Contact forces on a line: energy bounds for ABC with masses 1 : 1 : 3

Particles on a continuous line, at zero total momentum, have H = Σpᵢ²/2mᵢ − Σgᵢⱼ δ(xᵢ − xⱼ), with ħ = 1, masses m_A = 1, m_B = 1 and m_C = 3, and couplings g_AC = 3, g_BC = 1 and g_AB = 1, 2 or 5. Bound the bottom E of the spectrum of ABC, and test its stability.

Bounds given as decimals are rounded outwards (lower ones down, upper ones up), and decimal values of ε down. Percentages come from the printed numbers.

Pairs. If the kinetic energy is shared out as Σaᵢⱼpᵢⱼ², with pᵢⱼ conjugate to xᵢ − xⱼ, each attractive pair contributes at least −g²/4a. With μ the reduced mass, the naive a = 1/(4μ) drops the pairs' overall motion, and Hall and Post's a = (mᵢ + mⱼ)/(2μΣm) does not. Their optimized version also mixes spectators' momenta into each pᵢⱼ (particles are numbered alphabetically). Percentages are gaps to the best upper bound, relative to its size.
For g_AB = 1, the attractive pairs AB, AC and BC get a = (1/2, 1/3, 1/3) and E ≥ −1/2 − 27/4 − 3/4 = −8 (75%), or a = (2/5, 8/15, 8/15) and E ≥ −5/8 − 135/32 − 15/32 = −85/16 (16%). With p₁₂ = (p₁ − p₂)/2 + (9/32)p₃, p₁₃ = (p₁ − p₃)/2 − (1/5)p₂ and p₂₃ = (p₂ − p₃)/2 − (11/28)p₁, the shares can be a = (0.3880, 0.6438, 0.3718), rounded down, and E ≥ −4.812 (5.1%).
For g_AB = 2, the attractive pairs AB, AC and BC get a = (1/2, 1/3, 1/3) and E ≥ −2 − 27/4 − 3/4 = −19/2 (63%), or a = (2/5, 8/15, 8/15) and E ≥ −5/2 − 135/32 − 15/32 = −115/16 (24%). With p₁₂ = (p₁ − p₂)/2 + (2/9)p₃, p₁₃ = (p₁ − p₃)/2 − (1/8)p₂ and p₂₃ = (p₂ − p₃)/2 − (5/16)p₁, the shares can be a = (0.5758, 0.6123, 0.2802), rounded down, and E ≥ −6.304 (8.5%).
For g_AB = 5, the attractive pairs AB, AC and BC get a = (1/2, 1/3, 1/3) and E ≥ −25/2 − 27/4 − 3/4 = −20 (65%), or a = (2/5, 8/15, 8/15) and E ≥ −125/8 − 135/32 − 15/32 = −325/16 (68%). With p₁₂ = (p₁ − p₂)/2 + (3/28)p₃, p₁₃ = (p₁ − p₃)/2 + (1/13)p₂ and p₂₃ = (p₂ − p₃)/2 − (1/32)p₁, the shares can be a = (0.8592, 0.4932, 0.1857), rounded down, and E ≥ −13.19 (8.9%).

Orderings. Cut space into the orderings of the particles, and split each contact's g into shares y and y′ for the two orderings that meet there. In one ordering, give the particles numbers u that step up by y from left to right. Completing the squares |∂ᵢΨ + 2mᵢuᵢΨ|², with Σmu shifted to 0, absorbs those shares and leaves the energy ε = −2[Σmu² − (Σmu)²/Σm], so E ≥ min ε. One choice is y = g/2. Another is Barta's, 2mᵢuᵢ = −∂ᵢ ln ψ for ψ = exp(−Σκᵢⱼ|xᵢ − xⱼ|) with κ = μg, and then ε is ψ's local energy. Mirror images are counted together.
For g_AB = 1, κ = 1/2 (AB), 9/4 (AC) and 3/4 (BC).
ordering | ε for y = g/2 | 2mu from ψ | its ε
ABC | −8/5 | −11/4, −1/4, 3 | −85/16
ACB | −23/5 | −11/4, 3/2, 5/4 | −79/16
BAC | −38/5 | −5/4, −7/4, 3 | −61/16
Halving is limited by BAC, where u = (0, 1/2, 2) and E ≥ −2[49/4 − (13/2)²/5] = −38/5 (66%). Barta's choice is limited by ABC, and gives E ≥ −85/16 (16%).
For g_AB = 2, κ = 1 (AB), 9/4 (AC) and 3/4 (BC).
ordering | ε for y = g/2 | 2mu from ψ | its ε
ABC | −17/5 | −13/4, 1/4, 3 | −109/16
ACB | −23/5 | −13/4, 3/2, 7/4 | −115/16
BAC | −53/5 | −7/4, −5/4, 3 | −61/16
Halving is limited by BAC, where u = (0, 1, 5/2) and E ≥ −2[79/4 − (17/2)²/5] = −53/5 (82%). Barta's choice is limited by ACB, and gives E ≥ −115/16 (24%).
For g_AB = 5, κ = 5/2 (AB), 9/4 (AC) and 3/4 (BC).
ordering | ε for y = g/2 | 2mu from ψ | its ε
ABC | −68/5 | −19/4, 7/4, 3 | −229/16
ACB | −23/5 | −19/4, 3/2, 13/4 | −271/16
BAC | −122/5 | −13/4, 1/4, 3 | −109/16
Halving is limited by BAC, where u = (0, 5/2, 4) and E ≥ −2[217/4 − (29/2)²/5] = −122/5 (101%). Barta's choice is limited by ACB, and gives E ≥ −271/16 (40%).

Best shares. Maximizing min ε, with y + y′ ≥ g at each contact, is a convex problem, whose solution is rounded here. The last column compares its multipliers with the orderings' probabilities in the best one-term trial state, each rounded so that they add up to 1. For g_AB = 1:
ordering | y | ε | probability
ABC | 1.16, 0.58 | −4.576 | 0.205 / 0.183
ACB | 1.54, 0.42 | −4.595 | 0.443 / 0.437
BAC | −0.16, 1.46 | −4.597 | 0.352 / 0.380
So E ≥ −4.597, and with six decimals in y, E ≥ −4.591 (0.26%, 0.05 s).
For g_AB = 2:
ordering | y | ε | probability
ABC | 1.596, 0.377 | −5.861 | 0.248 / 0.232
ACB | 1.661, 0.623 | −5.864 | 0.421 / 0.390
BAC | 0.404, 1.339 | −5.863 | 0.331 / 0.378
So E ≥ −5.864, and with six decimals in y, E ≥ −5.863 (0.89%, 0.01 s).
For g_AB = 5:
ordering | y | ε | probability
ABC | 2.89, −0.17 | −12.26 | 0.318 / 0.305
ACB | 2.24, 1.17 | −12.32 | 0.353 / 0.304
BAC | 2.11, 0.76 | −12.36 | 0.329 / 0.391
So E ≥ −12.36, and with six decimals in y, E ≥ −12.31 (1.7%, 0.01 s).

Upper bounds. The state exp(−Σ c × gap between neighbours) is continuous if each rate c depends only on the two groups that the gap separates, and an ordering then has weight Π1/c, as does its mirror image.
For g_AB = 1, ψ has c = 11/4 (A|BC), 5/4 (B|AC) and 3 (C|AB), and the weighted mean of its ε gives E ≤ −73/16. Rates (2.7, 1.3, 3.1) give −4.572, and a sum of six such terms gives −4.579 (0.8 s).
For g_AB = 2, ψ has c = 13/4 (A|BC), 7/4 (B|AC) and 3 (C|AB), and the weighted mean of its ε gives E ≤ −367/64. Rates (3.1, 1.9, 3.2) give −5.784, and a sum of six such terms gives −5.811 (0.4 s).
For g_AB = 5, ψ has c = 19/4 (A|BC), 13/4 (B|AC) and 3 (C|AB), and the weighted mean of its ε gives E ≤ −11.78. Rates (4.5, 3.5, 3.5) give −11.99, and a sum of six such terms gives −12.11 (0.9 s).

Result. The same method bounds the fragments, whose energies are the break-up thresholds. For g_AB = 1, −4.591 ≤ E ≤ −4.579. The thresholds obey E(AC) ≥ −27/8, E(BC) ≥ −3/8 and E(AB) ≥ −1/4, so ABC is stable by at least 1.2. For g_AB = 2, −5.863 ≤ E ≤ −5.811. The thresholds obey E(AC) ≥ −27/8, E(AB) ≥ −1 and E(BC) ≥ −3/8, so ABC is stable by at least 2.4. For g_AB = 5, −12.31 ≤ E ≤ −12.11. The thresholds obey E(AB) ≥ −25/4, E(AC) ≥ −27/8 and E(BC) ≥ −3/8, so ABC is stable by at least 5.8.